The mixture A₂B₂ in a one-dimensional trap, with contact forces

Two bosons A of mass 1 and two bosons B of mass 1 move in ℝ, each with p²/2m + ½mx² (ħ = ω = 1). A pair at distance r has V = −0.5δ(r) for AA, V = δ(r) for AB and V = −0.5δ(r) for BB. E is the ground-state energy.

Bounds, including those on the pairs' levels, are rounded outwards (lower ones down, upper ones up). The gap and percentages come from the printed numbers.

The total mass is 2 + 2 = 4. Post's identity makes H − 1/2 a sum of pair terms ½wp² + ½kr² + V, with k = mm′/4 and w = (m + m′)²/(4mm′). For gδ(r) the lowest level is η√(wk), where 2Γ(¾ − η/2)/Γ(¼ − η/2) = −γ and γ = g/(w³k)^¼.
pair | number | k | w | √(wk) | γ | η | level ≥
AA | 1 | 1/4 | 1 | 0.50000 | −0.70711 | −0.02965 | −0.0149
AB | 4 | 1/4 | 1 | 0.5000 | 1.414 | 0.9874 | 0.4937
BB | 1 | 1/4 | 1 | 0.50000 | −0.70711 | −0.02965 | −0.0149
So E ≥ 0.5 − 0.0149 + 4 × 0.4937 − 0.0149 = 2.4450.

The internal kinetic energy of A₂ and B₂ can be reshared, since any normalized mix of pᵢ − P/N, pⱼ − P′/N′ and two species' relative momentum is conjugate to r, with P and P′ their total momenta. A share s from N bosons of total mass M gives like pairs w = 4s/M, and n unlike pairs √w = Σ√(s(N − 1)²/Mn) + √((M + M′)²/4MM′n). A gives 0.66 (was 1/2) to AA and 0.34 (was 1/2) to AB; B gives 0.34 (was 1/2) to AB and 0.66 (was 1/2) to BB (10 ms to optimize).
pair | w, rounded down | √(wk) | γ | η | level ≥
AA | 0.66 × 2 ≥ 1.3200 | 0.5745 | −0.5742 | 0.0924 | 0.0530
AB | [√(0.34 × 1/8) + √(0.34 × 1/8) + √(1/4)]² ≥ 0.83231 | 0.45616 | 1.62294 | 1.02595 | 0.4679
BB | 0.66 × 2 ≥ 1.3200 | 0.5745 | −0.5742 | 0.0924 | 0.0530
Now E ≥ 0.5 + 0.0530 + 4 × 0.4679 + 0.0530 = 2.4776.

From above take exp(−½Σar²), with a = 0.39 for AA, 0.11 for AB and 0.39 for BB. A pair has ⟨r²⟩ = (1/2)R and ⟨δ⟩ = 1/√(πR), where R is its resistance in a network of conductances a. Modes within A have stiffness 2 × 0.39 + 2 × 0.11 = 1 and within B have stiffness 2 × 0.11 + 2 × 0.39 = 1. Energies are rounded up.
pair | R | (1/4)a(1/m + 1/m′) | (1/4)kR | ⟨V⟩ | all such pairs
AA | 2/1 ≈ 2.000 | 0.1950 | 0.1250 | −0.1994 | 0.1206
AB | (1/2)/1 + (1/2)/1 + 1/0.4400 ≈ 3.273 | 0.0550 | 0.2046 | 0.3119 | 2.2860
BB | 2/1 ≈ 2.000 | 0.1950 | 0.1250 | −0.1994 | 0.1206
With the centre of mass, E ≤ 3.0272.

So 2.4776 ≤ E ≤ 3.0272. The gap 0.5496 is 33% of the trial state's Σ|⟨V⟩| = 1.65, and resharing closed 6% of Post's. Gaussians of the unrounded widths overshoot the reshared levels by totals of 0.0376 for AA, 0.4487 for AB and 0.0376 for BB, leaving 0.0257 for the trial state's extra kinetic energy and rounding. Repulsion wins, as E is above the free 2.

Changing only AB gives:
V for AB | A's share to AB | Post | reshared | upper
−δ(r) | 0.67 | −1.329 | −1.210 | −0.486
0.5δ(r) | 0.26 | 2.083 | 2.144 | 2.355
2δ(r) | 0.44 | 2.819 | 2.824 | 4.175